Blume–Capel model on the stacked triangular lattice, with J₁, J₂, J₃, J₃′ and D

The infinite stacked triangular lattice consists of the integer points (x, y, z), with metric R² = x² + xy + y² + 2z². Each site has a spin S = 0 or ±1, and H = Σ J SᵢSⱼ + Σ D Sᵢ², counting each pair once, with couplings labelled by symmetry class.

class | R² | example | pairs per site
1 | 1 | (0,0,0) to (1,0,0) | 3
2 | 2 | (0,0,0) to (0,0,1) | 1
3 | 3 | (0,0,0) to (1,0,1), Δz = ±1 | 6
3′ | 3 | (0,0,0) to (1,1,0), Δz = 0 | 3

Bound the ground-state energy per site, E₀, for (J₁, J₂, J₃, J₃′, D) = (4, 2, −1, −1, 1), (3, 1, −1, −1, 5), (3, 2, 2, −2, −2) and (8, −5, −3, 2, 10).

With spatial averages Q = ⟨S²⟩ and C = ⟨SᵢSⱼ⟩, the energy per site is E = 3J₁C₁ + J₂C₂ + 6J₃C₃ + 3J₃′C₃′ + DQ. An inequality that holds in every state of a small cluster can be averaged over all the cluster's symmetry images. That makes it a linear constraint on these moments in any configuration, periodic or not. Below, a, b, c, … are the values on a cluster's sites, in order, and brackets give the classes of their pairs. Each step adds a constraint that the last optimum violates, and minimizes E again. The steps were picked from a wider search, with the final certificate known.

For (4, 2, −1, −1, 1), E = Q + 12C₁ + 2C₂ − 6C₃ − 3C₃′. Term by term, E ≥ −23 at the moments (Q, C₁, C₂, C₃, C₃′) = (0, −1, −1, 1, 1).
On the pair a (0,0,0), b (1,1,0) [in class 3′], the integer N = a−b has ⟨N⟩ = 0 and ⟨N²⟩ = 2Q − 2C₃′, so N(N−1) ≥ 0 gives L₁ = Q − C₃′ ≥ 0. It was −1 at the last optimum; now linear programming gives E ≥ −22 at (1, −1, −1, 1, 1).
On the triangle a (0,0,0), b (0,1,0), c (1,0,1) [ab in class 1; ac, bc in 3], (a+b−2c)(a+b−2c−1) ≥ 0 gives L₂ = 3Q + C₁ − 4C₃ ≥ 0. It was −2; now E ≥ −19 at (1, −1, −1, 1/2, 1).
On (0,0,0), (1,0,0), (0,1,0) [all pairs in class 1], ab + ac + bc ≥ −1 in all 3³ states, so L₃ = 1 + 3C₁ ≥ 0. It was −2; now E ≥ −12 at (1, −1/3, −1, 2/3, 1).
On the sites of L₂, ab − ac − bc ≥ −1 in all 3³ states, so L₄ = 1 + C₁ − 2C₃ ≥ 0. It was −2/3; now E ≥ −10 at (1, −1/3, −1, 1/3, 1).
The certificate is E + 10 = L₁ + 3L₃ + 3L₄ + 2(1 + C₂) + 2(1 − C₃′), in which no term is negative. From above, a search of periodic cells suggests S = −1 where 2x − 2y + 3z ≡ 0, 1, 2 mod 6; otherwise S = +1 (6-site cell). Per cell SᵢSⱼ sums to −6 over 18, −6 over 6, 12 over 36 and 18 over 18 pairs, which matches the optimum, so E₀ = −10.
Relative to the ordering energy (a uniformly random configuration’s energy minus this one’s), 2/3 + 10 = 32/3, the gap went 122%, 113%, 84%, 19%, 0, and dropping one constraint reopens it to 4.2% (L₁), 56% (L₃) or 19% (L₄). For general couplings the multipliers are D on L₁, J₁ + J₃ on L₃, −3J₃ on L₄, J₂ on (1 + C₂) and −3J₃′ − D on (1 − C₃′). Varying J₃′ alone, the proof holds for J₃′ ≤ −1/3.

For (3, 1, −1, −1, 5), E = 5Q + 9C₁ + C₂ − 6C₃ − 3C₃′. With L₁ to L₄, E ≥ −44/9 at (5/9, −1/3, −1, 1/3, 5/9).
On (0,0,0), (0,0,1) [in class 2], a² + b² + 2ab ≥ 0 in all 3² states, so L₅ = Q + C₂ ≥ 0. It was −4/9; now E ≥ −40/9 at (5/9, −1/3, −5/9, 1/3, 5/9).
On the sites of L₃, a² + b² + c² + 2ab + 2ac + 2bc ≥ 0 in all 3³ states, so L₆ = Q + 2C₁ ≥ 0. It was −1/9; now E ≥ −13/3 at (2/3, −1/3, −2/3, 1/3, 2/3).
The certificate is E + 13/3 = 3L₁ + (4/3)L₃ + 3L₄ + L₅ + L₆. Take S = −1 where 2x − 2y + 3z ≡ 0, 1 mod 6; S = +1 for 3, 4; otherwise S = 0 (6-site cell). Per cell SᵢSⱼ sums to −6 over 18, −4 over 6, 12 over 36 and 12 over 18 pairs, which matches the optimum, so E₀ = −13/3.
Relative to the ordering energy, 10/3 + 13/3 = 23/3, the gap went 7.2%, 1.4%, 0, and dropping one constraint reopens it to 14% (L₁), 8.7% (L₃), 22% (L₄), 4.3% (L₅) or 1.4% (L₆). The simpler choice of S = +1 where x − y − z ≡ 0 mod 3; otherwise S = −1 (3-site cell) has moments (1, −1/3, −1/3, 1/3, 1), so the certificate's nonzero terms are L₅ = 2/3 and L₆ = 1/3, and it lies 2/3 + 1/3 = 1 above the lower bound.

For (3, 2, 2, −2, −2), E = −2Q + 9C₁ + 2C₂ + 12C₃ − 6C₃′. With L₁ to L₆, E ≥ −25 at (1, −1/3, −1, −1, 1).
On the sites of L₂, ab + ac + bc ≥ −1 in all 3³ states, so L₇ = 1 + C₁ + 2C₃ ≥ 0. It was −4/3; now E ≥ −17 at (1, −1/3, −1, −1/3, 1).
On (0,0,0), (1,0,0), (0,0,1) [ab in 1; ac in 2; bc in 3], ab + ac + bc ≥ −1 in all 3³ states, so L₈ = 1 + C₁ + C₂ + C₃ ≥ 0. It was −2/3; now E ≥ −47/3 at (1, −1/3, −1/3, −1/3, 1).
On a (0,0,0), b (1,0,0), c (0,1,0), d (0,0,1), e (1,0,1), add these lines, whose means follow the arrows:
  ab + ac + bc + de → 4C₁
  ad + be → 2C₂
  ae + bd + cd + ce → 4C₃
Over 3⁵ states the least sum is −2, so L₉ = 1 + 2C₁ + C₂ + 2C₃ ≥ 0. It was −2/3; now E ≥ −43/3 at (1, −1/3, 1/3, −1/3, 1).
The certificate is E + 43/3 = (1/3)L₃ + 4L₇ + 2L₉ + 2(1 − Q) + 6(1 − C₃′). Take S = −1 where 2x − 2y + 3z ≡ 0, 1, 3 mod 6; otherwise S = +1 (6-site cell). Per cell SᵢSⱼ sums to −6 over 18, 2 over 6, −12 over 36 and 18 over 18 pairs, which matches the optimum, so E₀ = −43/3.
Relative to the ordering energy, −4/3 + 43/3 = 13, the gap went 82%, 21%, 10%, 0, and dropping one constraint reopens it to 1.3% (L₃), 28% (L₇) or 10% (L₉). As C₂ = 1/3 − (1/3)L₃ − L₇ + L₉, any configuration within ε of E₀ has 1/3 − ε ≤ C₂ ≤ 1/3 + (1/2)ε.

For (8, −5, −3, 2, 10), E = 10Q + 24C₁ − 5C₂ − 18C₃ + 6C₃′. With L₁ to L₉, E ≥ −130/7 at (4/7, −2/7, 1, 5/14, −1).
On a (1,−1,0), b (−1,0,0), c (0,0,0), d (0,1,0), e (0,0,1), add:
  ac + bc + cd → 3C₁
  −ce → −C₂
  −(ae + be + de) → −3C₃
  ab + ad + bd → 3C₃′
Over 3⁵ states the least sum is −2, so L₁₀ = 2 + 3C₁ − C₂ − 3C₃ + 3C₃′ ≥ 0. It was −55/14; now E ≥ −75/7 at (4/7, −2/7, 1, 5/14, 13/42).
On a (0,0,0), b (1,0,0), c (0,1,0), d (1,1,0), e (1,0,1), f (0,1,1), add:
  6(a² + d²) + 2(b² + c² + e² + f²) → 20Q
  7(ab + ac + bd + cd) + 4(bc + ef) → 36C₁
  −4(be + cf) → −8C₂
  −4(bf + ce) − 7(ae + af + de + df) → −36C₃
  12ad → 12C₃′
Over 3⁶ states the least sum is 0, so L₁₁ = 5Q + 9C₁ − 2C₂ − 9C₃ + 3C₃′ ≥ 0. It was −4; now E ≥ −3 at (2/3, −1/3, 1, 1/27, 2/3).
On a cluster of 9 sites, optimized weights (not listed), checked on all 3⁹ states, give L₁₂ = 7 + 69Q + 174C₁ − 36C₂ − 126C₃ + 36C₃′ ≥ 0. It was −65/3; now E ≥ −7/5 at (2/15, −1/15, 1, −41/90, −13/18).
On the sites of L₁, a² + b² + 2ab ≥ 0 in all 3² states, so L₁₃ = Q + C₃′ ≥ 0. It was −53/90; now E ≥ −199/161 at (93/161, −128/483, −57/161, −4/69, −93/161).
On the sites of L₁₀, add:
  a² + b² + c² + d² → 4Q
  2(ac + bc + cd) → 6C₁
  −ce → −C₂
  −(ae + be + de) → −3C₃
  2(ab + ad + bd) → 6C₃′
Over 3⁵ states the least sum is 0, so L₁₄ = 4Q + 6C₁ − C₂ − 3C₃ + 6C₃′ ≥ 0. It was −51/23; now E ≥ −1 at (1, −1/3, −1, 1/3, −1/3).
The certificate is E + 1 = (9/110)L₁₀ + (31/110)L₁₁ + (13/110)L₁₂ + (6/55)L₁₄ + (1/110)(1 + C₂). Take S = −1 where y + z ≡ 0 mod 2; otherwise S = +1 (2-site cell). Per cell SᵢSⱼ sums to −2 over 6, −2 over 2, 4 over 12 and −2 over 6 pairs, which matches the optimum, so E₀ = −1.
Relative to the ordering energy, 20/3 + 1 = 23/3, the gap went 229%, 127%, 26%, 5.2%, 3.1%, 0, and dropping one constraint reopens it to 0.61% (L₁₀), 4.2% (L₁₁), 26% (L₁₂) or 3.1% (L₁₄). As C₃′ = −1/3 + (23/132)L₁₀ + (1/132)L₁₁ − (1/132)L₁₂ + (4/33)L₁₄ + (5/132)(1 + C₂), any configuration within ε of E₀ has −1/3 − (5/78)ε ≤ C₃′ ≤ −1/3 + (25/6)ε.

The searches whose results were kept took 1 s.